Contact forces on a line: energy bounds for AAAABC with masses 2 : 2 : 1

Particles on a continuous line, at zero total momentum, have H = Σpᵢ²/2mᵢ − Σgᵢⱼ δ(xᵢ − xⱼ), with ħ = 1, masses m_A = 2, m_B = 2 and m_C = 1, and couplings g_AA = 1, g_AB = 1, g_AC = 4 and g_BC = 1. Like particles are bosons. Bound the bottom E of the spectrum of AAAABC, and test its stability.

Bounds given as decimals are rounded outwards (lower ones down, upper ones up), and decimal values of ε down. Percentages come from the printed numbers.

Pairs. If the kinetic energy is shared out as Σaᵢⱼpᵢⱼ², with pᵢⱼ conjugate to xᵢ − xⱼ, each attractive pair contributes at least −g²/4a. With μ the reduced mass, the naive a = 1/(10μ) drops the pairs' overall motion, and Hall and Post's a = (mᵢ + mⱼ)/(2μΣm) does not. Their optimized version also mixes spectators' momenta into each pᵢⱼ (particles are numbered alphabetically). Percentages are gaps to the best upper bound, relative to its size.
The attractive pairs AA, AB, AC and BC get a = (1/10, 1/10, 3/20, 3/20) and E ≥ 6 × (−5/2) + 4 × (−5/2) + 4 × (−80/3) − 5/3 = −400/3 (161%), or a = (2/11, 2/11, 9/44, 9/44) and E ≥ 6 × (−11/8) + 4 × (−11/8) + 4 × (−176/9) − 11/9 = −3355/36 (82%). With p₁₂ = (p₁ − p₂)/2, p₁₅ = (p₁ − p₅)/2 + (1/8)(p₂ + p₃ + p₄) + (1/6)p₆, p₁₆ = (p₁ − p₆)/2 − (1/16)(p₂ + p₃ + p₄) and p₅₆ = (p₅ − p₆)/2 − (1/6)(p₁ + p₂ + p₃ + p₄), the shares can be a = (0.10398, 0.11825, 0.40890, 0.13086), rounded down, and E ≥ −63.93 (25%).

Orderings. Cut space into the orderings of the particles, and split each contact's g into shares y and y′ for the two orderings that meet there. In one ordering, give the particles numbers u that step up by y from left to right. Completing the squares |∂ᵢΨ + 2mᵢuᵢΨ|², with Σmu shifted to 0, absorbs those shares and leaves the energy ε = −2[Σmu² − (Σmu)²/Σm], so E ≥ min ε. One choice is y = g/2. Another is Barta's, 2mᵢuᵢ = −∂ᵢ ln ψ for ψ = exp(−Σκᵢⱼ|xᵢ − xⱼ|) with κ = μg, and then ε is ψ's local energy. Mirror images are counted together.
Here κ = 1 (AA), 1 (AB), 8/3 (AC) and 2/3 (BC).
ordering | ε for y = g/2 | 2mu from ψ | its ε
AAAABC | −155/11 | −20/3, −14/3, −8/3, −2/3, 10/3, 34/3 | −769/9
AAAACB | −515/11 | −20/3, −14/3, −8/3, −2/3, 10, 14/3 | −665/9
AAABAC | −290/11 | −20/3, −14/3, −8/3, 4/3, 4/3, 34/3 | −751/9
AAABCA | −434/11 | −20/3, −14/3, −8/3, 4/3, 6, 20/3 | −431/9
AAACAB | −1226/11 | −20/3, −14/3, −8/3, 14/3, 14/3, 14/3 | −361/9
AAACBA | −614/11 | −20/3, −14/3, −8/3, 14/3, 8/3, 20/3 | −379/9
AABAAC | −290/11 | −20/3, −14/3, −2/3, −2/3, 4/3, 34/3 | −733/9
AABACA | −914/11 | −20/3, −14/3, −2/3, −2/3, 6, 20/3 | −413/9
AABCAA | −587/11 | −20/3, −14/3, −2/3, 2/3, 14/3, 20/3 | −301/9
AACAAB | −1226/11 | −20/3, −14/3, −2/3, 8/3, 14/3, 14/3 | −265/9
AACABA | −1226/11 | −20/3, −14/3, −2/3, 8/3, 8/3, 20/3 | −283/9
ABAAAC | −290/11 | −20/3, −8/3, −8/3, −2/3, 4/3, 34/3 | −715/9
ABAACA | −914/11 | −20/3, −8/3, −8/3, −2/3, 6, 20/3 | −395/9
ACAAAB | −914/11 | −20/3, −6, 2/3, 8/3, 14/3, 14/3 | −377/9
BAAAAC | −290/11 | −14/3, −14/3, −8/3, −2/3, 4/3, 34/3 | −697/9
Halving is limited by AAACAB, where u = (0, 1/2, 1, 3, 5, 11/2) and E ≥ −2[122 − 27²/11] = −1226/11 (118%). Barta's choice is limited by AAAABC, and gives E ≥ −769/9 (67%).

Best shares. Maximizing min ε, with y + y′ ≥ g at each contact, is a convex problem, whose solution is rounded here. The last column compares its multipliers with the orderings' probabilities in the best one-term trial state, each rounded so that they add up to 1.
ordering | y | ε | probability
AAAABC | 0.5, 0.5, 0.5, 0.78, 3.47 | −52.56 | 0.051 / 0.039
AAAACB | 0.5, 0.5, 0.5, 3.9, −2.47 | −52.50 | 0.081 / 0.068
AAABAC | 0.5, 0.5, 0.78, 0.22, 3.81 | −52.47 | 0.056 / 0.042
AAABCA | 0.5, 0.5, 0.87, 2.05, 0.19 | −52.48 | 0.051 / 0.052
AAACAB | 0.5, 0.5, 2.54, 0.1, −0.2 | −52.49 | 0.080 / 0.087
AAACBA | 0.5, 0.5, 2.81, −1.05, 1.2 | −52.68 | 0.059 / 0.061
AABAAC | 0.5, 0.81, 0.22, 0.5, 3.84 | −52.47 | 0.061 / 0.049
AABACA | 0.5, 0.9, 0.13, 2.46, 0.16 | −52.26 | 0.056 / 0.060
AABCAA | 0.5, 1.02, 0.5, 1.54, 0.5 | −52.55 | 0.053 / 0.060
AACAAB | 0.5, 1.24, 1.46, 0.5, −0.06 | −52.62 | 0.082 / 0.101
AACABA | 0.5, 1.41, 1.19, −0.02, 1.06 | −52.41 | 0.060 / 0.070
ABAAAC | 0.85, 0.19, 0.5, 0.5, 3.92 | −52.47 | 0.070 / 0.058
ABAACA | 0.95, 0.1, 0.5, 2.59, 0.08 | −52.73 | 0.063 / 0.070
ACAAAB | −0.04, 2.76, 0.5, 0.5, 0.05 | −52.50 | 0.085 / 0.101
BAAAAC | 0.15, 0.5, 0.5, 0.5, 4.04 | −52.51 | 0.092 / 0.082
So E ≥ −52.73, and with six decimals in y, E ≥ −52.51 (2.6%, 0.1 s).

Upper bounds. The state exp(−Σ c × gap between neighbours) is continuous if each rate c depends only on the two groups that the gap separates, and an ordering then has weight Π1/c, as does its mirror image.
Barta's ψ has c = 20/3 (A|AAABC), 14/3 (B|AAAAC), 34/3 (C|AAAAB), 34/3 (AA|AABC), 28/3 (AB|AAAC), 38/3 (AC|AAAB), 44/3 (BC|AAAA), 14 (AAA|ABC) and 12 (AAB|AAC), and the weighted mean of its ε gives E ≤ −49.29. Rates (7.7, 5.4, 9.4, 13, 11, 13, 14, 15, 13) give −50.76, and a sum of six such terms gives −51.17 (11 s).

Result. The same method bounds the fragments, whose energies are the break-up thresholds. For the whole cluster, −52.51 ≤ E ≤ −51.17. The thresholds obey E(AAAAC) ≥ −43.14, E(AAABC) ≥ −32.89, E(AAAC) + E(AB) ≥ −27.12 and E(AABC) + E(AA) ≥ −18.37, and the rest are no lower than the last, so AAAABC is stable by at least 8.0.